Free energy of a four-colour plaquette model on the square lattice

Each site of the infinite square lattice has one of the colours a, b, c, d. Counting the distinct colours in it, each 2×2 block has Boltzmann weight 1 with two colours; 2 with three colours; and is otherwise forbidden. Bound κ = lim Z^(1/N), where Z sums these weights on a rectangle of N sites with free boundaries. The free energy per site is −kT ln κ.

Bounds are rounded outwards (lower ones down, upper ones up), and the gaps between them come from the printed numbers.

Let λₙ and μₙ be the growth factors of Z per row on an open strip and on a cylinder, with rows of n sites. Building Z column by column instead uses a matrix S that is symmetric, because the weights are mirror symmetric. Rayleigh's principle for S, with half of a strip as trial vector, gives κ^(n−m) ≥ λₙ/λₘ for odd m < n, and tr Sⁿ gives κⁿ ≤ μₙ for even n (Calkin–Wilf).

Each growth factor is the top eigenvalue of a transfer matrix T. Rows equivalent under spatial symmetry or any permutation of the states form one class. Entry (i, j) sums the weights of all rows of class j that can follow one of class i. Rows that are forbidden, or that nothing can follow, are left out.

Strip of 1, on a alone: λ₁ = 4.
Strip of 2, on aa, ab: T = [3 18; 6 18], so λ₂ = (21 + 3√73)/2 ≈ 23.316.
Cylinder of 2, joined both ways round, on aa, ab: T = [3 30; 10 34], so μ₂ = (37 + √2161)/2 ≈ 41.743.
Strip of 3, on aaa, aab, aba, abc: T = [3 30 30 54; 5 41 26 54; 10 52 34 48; 9 54 24 57] maps (29, 31, 35, 35) to (3957, 4216, 4772, 4770), so 4216/31 ≤ λ₃ ≤ 3957/29. Numerically, λ₃ ≈ 136.21.
Cylinder of 3, on aaa, aab, abc: T = [3 81 84; 9 101 72; 14 108 89] has the characteristic factor x³ − 193x² − 122x + 16722, so μ₃ ≈ 193.18.
Strip of 4, on aaaa, aaab, aaba, aabb, aabc, abab, abac, abba, abbc, abca, abcd: T = [3 30 54 12 84 54 180 27 48 84 72; 5 38 69 23 128 42 168 21 44 80 84; 9 69 63 17 110 50 170 38 82 72 76; 4 46 34 9 80 34 156 42 88 82 82; 7 64 55 20 124 36 155 44 83 85 83; 18 84 100 34 144 66 176 50 64 48 80; 15 84 85 39 155 44 175 34 83 84 66; 9 42 76 42 176 50 136 25 32 72 96; 8 44 82 44 166 32 166 16 40 86 72; 14 80 72 41 170 24 168 36 86 89 84; 12 84 76 41 166 40 132 48 72 84 109] maps (14, 15, 16, 14, 16, 18, 18, 16, 16, 18, 18) to (11088, 11886, 12711, 11148, 12696, 14376, 14370, 12660, 12660, 14364, 14364), so 12660/16 ≤ λ₄ ≤ 14376/18. Numerically, λ₄ ≈ 795.61.
Cylinder of 4, on aaaa, aaab, aabb, aabc, abab, abac, abcd: T = [3 108 48 288 102 300 96; 9 175 58 352 82 266 120; 8 116 83 376 66 192 144; 12 176 94 454 32 248 124; 34 328 132 256 130 320 128; 25 266 96 496 80 281 72; 16 240 144 496 64 144 209] maps (35, 39, 36, 41, 48, 47, 47) to (41361, 45738, 42168, 48302, 56526, 55472, 55103), so 42168/36 ≤ μ₄ ≤ 41361/35. Numerically, μ₄ ≈ 1176.6.

Each eigenvalue lies between a Rayleigh quotient and the largest ratio (Tv)ᵢ/vᵢ of a positive vector (Collatz–Wielandt), and what follows uses those enclosures unrounded, or the exact values. The table takes the best m, and gives the least gap so far in ln κ over the estimated entropy, Δ ≈ 1.22 per site. The time at n = 5 includes finding μ₅.
n | m | κ ≥ | κ ≤ | gap/Δ | time
2 | 1 | 5.8290 | 6.4610 | 8.4% | <0.01 s
3 | 1 | 5.8354 | – | 8.3% | <0.01 s
4 | 3 | 5.8409 | 5.8569 | 0.22% | <0.01 s
5 | 3 | 5.8410 | – | 0.22% | 0.02 s
6 | 5 | 5.84105 | 5.84170 | 0.0091% | 0.09 s
7 | 5 | 5.84105 | – | 0.0091% | 0.09 s
8 | 7 | 5.841059 | 5.841091 | 0.00045% | 2 s
9 | 7 | 5.841059 | – | 0.00045% | 2 s

Parity matters here: λ₃/λ₂ = 5.84200 exceeds κ and μ₃^(1/3) = 5.781 is below κ.

Altogether 5.841059 ≤ κ ≤ 5.841091, so 1.7649121 ≤ ln κ ≤ 1.7649176. With all weights raised to the powers 1 ∓ 0.01, μ₈ gives κ ≤ 5.809133 and κ ≤ 5.873281. As ln κ is convex in that power, chords to κ ≥ 5.841059 bound its slope, the mean log weight per site: 0.5480 ≤ ⟨ln w⟩ ≤ 0.5502. So the entropy has 1.2147 ≤ ln κ − ⟨ln w⟩ ≤ 1.2170.